Extinction rate of a population with threshold infection and triplet annihilation

Each site of an infinite chain is empty (0) or holds a particle (1). Strings of adjacent sites change as follows:
1 → 0 at rate 1
100 → 110, 001 → 011 and 101 → 111 at rate 0.5 each
111 → 000 at rate 0.5
Bound the gap α above the empty state: the supremum of the rates at which the mean particle number decays exponentially from every finite start.

Bounds are rounded outwards (lower ones down, upper ones up). The percentage width comes from the printed bounds.

Let [w] count the occurrences of a pattern w, with * for any site, and let a prime denote the expected rate of change. Empty sites can be eliminated, as in [10] = [1] − [11]. Then
[1]′ = −[11] − 0.5[1*1] − [111]
[11]′ = [1] − 3[11] − [111] − [1111]
[1*1]′ = [11] − 2[1*1] − 1.5[111] + [1**1] − [1*11] − [11*1] − 0.5[1*111] − 0.5[111*1]
[111]′ = [11] + 0.5[1*1] − 5[111] − [1111] − [11111]

Lower bounds. These equations need not close. It is enough to find a combination F, at least a multiple of the particle number, with F′ ≤ −γF in every finite configuration; then α ≥ γ.
- F = [1] has F′ = −[11] − 0.5[1*1] − [111]. On the configurations 1, 11, 101, 111, 1001, 1011, 1101, 1111, −F′/F is 0, 0.50, 0.25, 1.17, 0, 0.50, 0.50, 1.50. In general −F′ = [11] + 0.5[101] + 1.5[111] ≥ 0, which does not show decay.
- F = 50[1] − 19[11] = 31[1] + 19[01] has F′ = −19[1] + 7[11] − 25[1*1] − 31[111] + 19[1111]. On the configurations 1, 11, 101, 111, 1001, 1011, 1101, 1111, −F′/F is 0.38, 0.38, 0.63, 0.88, 0.38, 0.57, 0.57, 1.03. In general −F′ − 0.38F = 0.22[11] + 25[101] + 37[111] + 19[0111] ≥ 0, so α ≥ 0.38.
- F = 30[1] − 13[11] − 8[1*1] + 4[111] = 13[1] + 9[01] + 8[001] + 4[011] has F′ = −13[1] + 5[11] + 3[1*1] − 25[111] − 8[1**1] + 8[1*11] + 8[11*1] + 9[1111] + 4[1*111] + 4[111*1] − 4[11111]. On the configurations 1, 11, 101, 111, 1001, 1011, 1101, 1111, −F′/F is 0.43, 0.45, 0.44, 0.85, 0.57, 0.45, 0.45, 0.88. In general −F′ − 0.43F = 0.1[1] + 0.59[11] + 0.44[101] + 2.72[111] + 13[0111] + 8[1001] + 4[00111] + 4[01111] + 4[11100] ≥ 0, so α ≥ 0.43.

Upper bounds. Ending the process once its particles span more than 3 sites only speeds the decay. The shapes 1, 11, 101, 111 then have the generator G = [[−2,1,0,0], [2,−3,0,1], [2,0,−3.5,0.5], [0,2,1,−4.5]]. The vector f = (30, 38, 26, 27) has −Gf = (22, 27, 17.5, 19.5) ≤ 0.734f, so α ≤ 0.734. Widths 2, 4, 6, 9, 12 with f optimized give 1.00, 0.611, 0.543, 0.5245, 0.52226 (the last in 4 s).

An F with F′ ≥ −γF likewise gives α ≤ γ. Linear programs over the patterns up to each length, verified in integers, give:
length | α ≥ | α ≤ | seconds
1 | none | 2.50 | 0.2
2 | 0.381 | 1.00 | 0.2
3 | 0.449 | 0.720 | 0.2
4 | 0.5149 | 0.589 | 0.2
5 | 0.5207 | 0.552 | 0.3
6 | 0.52174 | 0.536 | 0.6
8 | 0.52195 | 0.5249 | 12

So 0.52195 ≤ α ≤ 0.52226, a width of 0.059% of the upper bound. Of the lengths tried, 2 is the first to prove exponential extinction.